Weighted clusters for the spin-1/2 Heisenberg model on the doubled tungsten carbide net, J = (1, 1)

Spins 1/2 sit on the infinite doubled tungsten carbide net (two copies, or layers, joined site by site). Its 3D cell has four sites (A1 to A4), and A3(−1,0,0) is A3 shifted by (−1,0,0) cells. Each cell's 14 bonds form two symmetry classes:
class 1, J₁ = 1: A1–A3, A1–A3(−1,0,0), A1–A3(0,1,0), A1–A3(0,0,1), A1–A3(−1,0,1), A1–A3(0,1,1), A2–A4, A2–A4(−1,0,0), A2–A4(0,1,0), A2–A4(0,0,1), A2–A4(−1,0,1), A2–A4(0,1,1) (in a layer, making separate nets)
class 2, J₂ = 1: A1–A2, A3–A4 (rungs, making dimers)
H = Σ J Sᵢ·Sⱼ counts each bond once, with ħ = 1. Bound the ground-state energy per site, e.

Bounds are rounded outwards (lower ones down, upper ones up), and a tiny safety margin can shift even round values. Gaps and percentages come from the printed numbers.

Let c₁, c₂ be the means of ⟨S·S⟩ over each class. Then e = 3c₁ + 0.5 c₂. Adding angular momenta shows 6c₁ + c₂ ≥ −9/4 on a seven-arm star (A1, A2, A3, A3(−1,0,0), A3(0,1,0), A3(0,0,1), A3(−1,0,1), A3(0,1,1)). Multiplying by 0.5 gives e ≥ −1.1250.

Any state bounds e from above. These repeat a unit along the given cell vectors, perhaps with commuting or disjoint gates on top, so that interval arithmetic can evaluate them on the infinite lattice.
optimized unit | repeated by | e ≤
four unentangled spins | (1,0,0) (0,1,0) (0,0,1) | −0.875 + 10⁻⁶
four spins with 14 commuting gates exp(−iθSᶻSᶻ), one a bond, in local axes | (1,0,0) (0,1,0) (0,0,1) | −1.0085
one 16-site cluster | (2,2,0) (1,0,1) (0,1,1) | −0.9534
one 16-site cluster joined by four 4-site gates | (1,2,0) (1,0,1) (1,0,−1) | −0.9947

For Anderson's cluster bound, spread one cell's total couplings, 12 for c₁ and 2 for c₂, over the matching terms in a cluster, to make an operator W. Averaged over its symmetry copies, ⟨W⟩ = 4e in the ground state, so e ≥ λ/4 for its lowest eigenvalue λ. The weights can be tuned, and other terms added with weights that cancel over equivalent places, since neither changes that average. These are six of 42 clusters tried with tuned weights, each the best trade-off of bound and simplicity in its size range, except III, picked as a weaker contrast:
I, a class-1 square with one of its 19 neighbours: A1, A3, A1(1,0,0), A3(0,0,1), A4
II, A1 with its seven neighbours: A1, A2, A3, A3(−1,0,0), A3(0,1,0), A3(0,0,1), A3(−1,0,1), A3(0,1,1)
III, a class-2 bond with six of its twelve neighbours: A1, A2, A3, A4, A3(−1,0,0), A3(0,1,0), A4(−1,0,0), A4(0,1,0)
IV, A1 with its seven neighbours and one further site: A1, A3, A3(−1,0,0), A3(0,1,0), A3(0,0,1), A3(−1,0,1), A3(0,1,1), A2, A1(0,0,−1)
V, A1 with its seven neighbours and four further sites: A1, A2, A3, A3(−1,0,0), A3(0,1,0), A3(0,0,1), A3(−1,0,1), A3(0,1,1), A1(0,0,1), A1(0,0,−1), A2(0,0,1), A2(0,0,−1)
VI, A1 with its seven neighbours and eight further sites: A1, A2, A3, A3(−1,0,0), A3(0,1,0), A3(0,0,1), A3(−1,0,1), A3(0,1,1), A1(0,0,1), A1(0,0,−1), A4, A4(−1,0,0), A4(0,1,0), A4(0,0,1), A4(−1,0,1), A4(0,1,1)

The table has certified lower bounds on e, with the number of free weights in brackets. The gap is from a row's best bound to the best trial state's energy, relative to that energy's magnitude, 1.0085.
cluster | sites | bonds by class | equal weights | tuned weights | added pair terms | added four-site terms | gap | seconds
I | 5 | 4+1 | −1.5645 | −1.5466 (1) | none free | none free | 53% | <0.1
II | 8 | 6+1 | −1.1251 | none free | none free | none free | 12% | <0.1
III | 8 | 6+4 | −1.4170 | −1.3322 (1) | none free | none free | 32% | 0.2
IV | 9 | 9+1 | −1.2059 | −1.1251 (2) | −1.1251 (5) | −1.1251 (24) | 12% | 0.2
V | 12 | 12+3 | −1.2080 | −1.1247 (2) | −1.1107 (7) | −1.1107 (27) | 10% | 1
VI | 16 | 18+7 | −1.2155 | −1.1189 (3) | −1.1074 (10) | not run | 9.8% | 26
On VI, tuned weights close 47% of the gap from −1.2155 and added pair terms 5.6%.

Number the sites of II from 1 to 8. Equal weights put 2 for c₁ on 1–3, 1–4, 1–5, 1–6, 1–7, 1–8; 2 for c₂ on 1–2. For total Sᶻ = 1, 2, 3, 4, W's lowest levels are −4.5000, −4.5000, −4.5000, 3.5000, and no other sector goes below the least of them. Interval Cholesky factorization proves W ≥ −4.5001, so e ≥ −1.1251.

The best lower bound is the table's entry for VI with added pair terms, whose certificate isn't printed. So −1.1074 ≤ e ≤ −1.0085, which is 0.1335 to 0.2324 below the unentangled state's −0.875. Quantum Monte Carlo on 864 sites at temperature 1/40 gives an uncertified −1.0237 ± 0.0001, 85% of the way from the lower bound to the upper.
uncertified mean | optimum of cluster VI | best trial state | difference × coefficient in e
c₁ | −0.3174 | −0.2881 | 0.0879
c₂ | −0.3102 | −0.2881 | 0.0111
The last column adds up to 0.0990, which differs from cluster VI's gap of 0.0989 owing to rounding.

Retuning cluster V, without added terms, at other values of J₂ gives these bounds, beside its uncertified means:
J₂ | e ≥ | c₁ | c₂
0.25 | −1.0242 | −0.33 | −0.21
0.5 | −1.0532 | −0.33 | −0.25
0.75 | −1.0867 | −0.33 | −0.29
1.25 | −1.1671 | −0.31 | −0.36
1.5 | −1.2137 | −0.31 | −0.39
2 | −1.3186 | −0.29 | −0.45
Used as a trial state at another J₂, the original ground state has energy e + (0.5 c₂)(J₂ − 1), which can't be below that row's bound. Since e ≤ −1.0085, J₂ = 2 gives c₂ ≥ (−1.3186 + 1.0085)/0.5 ≥ −0.621 and J₂ = 0.25 gives c₂ ≤ (−1.0242 + 1.0085)/(−0.375) ≤ 0.042.